A particle in a polyiamond of 42 triangles

·· ·· ·· ·· ▲A ▼B ▲C ·· ▲D ·· ·· ··
·· ·· ·· ▲E ▼F ▲G ▼H ▲I ▼J ▲K ▼L ··
·· ·· ▲M ▼N ▲O ▼P ▲Q ▼R ▲S ▼T ▲U ▼V
▼W ▲X ▼Y ▲Z ▼a ▲b ▼c ▲d ▼e ▲f ▼g ··
·· ▼h ▲i ▼j ▲k ▼l ▲m ▼n ▲o ▼p ·· ··

These equilateral triangles of side 1 are joined along their common edges. Bound the lowest eigenvalue λ₁ of the continuum −∇² with hard walls. Which corners limit the accuracy?

Bounds are rounded outwards (lower ones down, upper ones up), and the tabulated levels μ are rounded down. Gaps come from the printed bounds.

The area is 21√3/2, so Faber–Krahn gives λ₁ ≥ 0.9990. Along the three lattice directions, chord lengths ℓ are at most (6, 5, 5) in c; (5, 5, 5) in P, Q and R; (6, 5, 4) in a, b, d and e. Each chord costs at least π²/ℓ², |∇ψ|² is 2/3 of the three squared derivatives' sum, and no triangle, listed or not, has a smaller Σ1/ℓ² than the first, so λ₁ ≥ (2π²/3)(1/36 + 1/25 + 1/25) ≥ 0.7091.

Crouzeix–Raviart functions are linear on each triangle and match only at edge midpoints. Their lowest level μ obeys μu = 16u − 4s, where s sums u over the other edges of an edge's two triangles. By Collatz–Wielandt, the largest s/u for any positive u on the 53 inner edges bounds μ from below:

edge | u | s | s/u ≤
AB | 11 | 26 + 14 = 40 | 3.637
AF | 26 | 11 + 31 + 54 = 96 | 3.693
BC | 14 | 11 + 39 = 50 | 3.572
CH | 39 | 14 + 64 + 65 = 143 | 3.667
DJ | 27 | 58 + 42 = 100 | 3.704
EF | 31 | 26 + 34 + 54 = 114 | 3.678
EN | 34 | 31 + 33 + 61 = 125 | 3.677
FG | 54 | 26 + 31 + 64 + 80 = 201 | 3.723
GH | 64 | 39 + 54 + 80 + 65 = 238 | 3.719
GP | 80 | 54 + 64 + 84 + 96 = 298 | 3.725
HI | 65 | 39 + 64 + 58 + 82 = 243 | 3.739
IJ | 58 | 27 + 65 + 82 + 42 = 216 | 3.725
IR | 82 | 65 + 58 + 97 + 86 = 306 | 3.732
JK | 42 | 27 + 58 + 24 + 47 = 156 | 3.715
KL | 24 | 42 + 47 = 89 | 3.709
KT | 47 | 42 + 24 + 67 + 42 = 175 | 3.724
MN | 33 | 34 + 27 + 61 = 122 | 3.697
MY | 27 | 33 + 25 + 42 = 100 | 3.704
NO | 61 | 34 + 33 + 84 + 77 = 228 | 3.738
OP | 84 | 80 + 61 + 77 + 96 = 314 | 3.739
Oa | 77 | 61 + 84 + 64 + 78 = 287 | 3.728
PQ | 96 | 80 + 84 + 97 + 98 = 359 | 3.740
QR | 97 | 82 + 96 + 98 + 86 = 362 | 3.732
Qc | 98 | 96 + 97 + 87 + 85 = 365 | 3.725
RS | 86 | 82 + 97 + 67 + 75 = 321 | 3.733
ST | 67 | 47 + 86 + 75 + 42 = 250 | 3.732
Se | 75 | 86 + 67 + 73 + 54 = 280 | 3.734
TU | 42 | 47 + 67 + 18 + 24 = 156 | 3.715
UV | 18 | 42 + 24 = 66 | 3.667
Ug | 24 | 42 + 18 + 28 = 88 | 3.667
WX | 10 | 25 + 12 = 37 | 3.700
XY | 25 | 27 + 10 + 12 + 42 = 91 | 3.640
Xh | 12 | 10 + 25 + 9 = 44 | 3.667
YZ | 42 | 27 + 25 + 64 + 41 = 157 | 3.739
Za | 64 | 77 + 42 + 41 + 78 = 238 | 3.719
Zj | 41 | 42 + 64 + 21 + 26 = 153 | 3.732
ab | 78 | 77 + 64 + 87 + 63 = 291 | 3.731
bc | 87 | 98 + 78 + 63 + 85 = 324 | 3.725
bl | 63 | 78 + 87 + 34 + 35 = 234 | 3.715
cd | 85 | 98 + 87 + 73 + 59 = 317 | 3.730
de | 73 | 75 + 85 + 59 + 54 = 273 | 3.740
dn | 59 | 85 + 73 + 33 + 29 = 220 | 3.729
ef | 54 | 75 + 73 + 28 + 26 = 202 | 3.741
fg | 28 | 24 + 54 + 26 = 104 | 3.715
fp | 26 | 54 + 28 + 15 = 97 | 3.731
hi | 9 | 12 + 21 = 33 | 3.667
ij | 21 | 41 + 9 + 26 = 76 | 3.620
jk | 26 | 41 + 21 + 34 = 96 | 3.693
kl | 34 | 63 + 26 + 35 = 124 | 3.648
lm | 35 | 63 + 34 + 33 = 130 | 3.715
mn | 33 | 59 + 35 + 29 = 123 | 3.728
no | 29 | 59 + 33 + 15 = 107 | 3.690
op | 15 | 26 + 29 = 55 | 3.667

So μ ≥ 16 − 4×101/27 = 28/27, from ef. Liu's bound 1/λ₁ ≤ 1/μ + (0.1893h)² allows for what such functions miss on triangles of side h. With h = 1 it gives λ₁ ≥ 0.9998. From above, take a continuous piecewise linear ψ with these values on the lattice with h = 1/2, where dots lie on the wall:

                     ·   ·   ·       ·
                   ·   2   3   ·   ·   ·
                 ·   4   6   5   ·   2   ·   ·   ·
               ·   6  10  11   9   7   5   2   ·
             ·   6  12  15  15  14  10   6   ·   ·   ·
           ·   6  12  16  18  18  15  11   6   2   ·
 ·   ·   ·   5  11  15  18  19  17  14   9   4   ·
   ·   1   4   8  12  16  17  17  14  10   5   ·
     ·   2   5   8  11  13  13  12   9   5   ·
       ·   2   4   5   6   7   7   6   4   ·
         ·   ·   ·   ·   ·   ·   ·   ·   ·

With Σψ² = 6993 and Σψψ′ = 19397 over neighbouring pairs, λ₁ ≤ 32(20979 − 19397)/(20979 + 19397) ≤ 1.254. On finer meshes, the same two methods give:

h | edges | μ | lower | upper | gap/upper | time
1/2 | 232 | 1.158 | 1.146 | 1.243 | 7.8% | 20 ms
1/4 | 968 | 1.1795 | 1.176 | 1.211 | 2.9% | 30 ms
1/8 | 3952 | 1.187 | 1.186 | 1.200 | 1.2% | 90 ms
1/16 | 15968 | 1.1909 | 1.1907 | 1.1957 | 0.42% | 1.2 s (also bounding λ₂ to λ₅)

The finest mesh also proves λ₂ ≥ ρ = 2.6. For a normalized trial state u of energy Λ < ρ and a field σ with div σ = −Λu, let η² = ∫|σ − ∇u|². Lehmann–Goerisch gives 1/λ₁ ≤ 1/Λ + ρη²/(Λ²(ρ − Λ)).

degree | triangles | η² | lower | upper Λ | gap/upper | time
2 | 168 | 0.00875 | 1.183 | 1.200 | 1.4% | 20 ms
4 | 168 | 0.0023 | 1.1904 | 1.1947 | 0.36% | 30 ms
2 | 256, graded | 0.0012 | 1.1920 | 1.1943 | 0.19% | 20 ms
4 | 344, graded | 1.1×10⁻⁵ | 1.193186 | 1.193207 | 0.0018% | 60 ms

At a corner of angle θ, ψ grows as r to the power 180°/θ. With degree 4 and no grading, the small triangles that touch singular corners hold these shares of η²:

corner shared by | angle | exponent | share
CDHIJ | 300° | 3/5 | 65.4%
KLTUV | 300° | 3/5 | 28.8%
DJKL | 240° | 3/4 | 3.0%
MWXY | 240° | 3/4 | 2.3%
the other four together | – | – | 0.1%

The rest of the mesh holds 0.4%.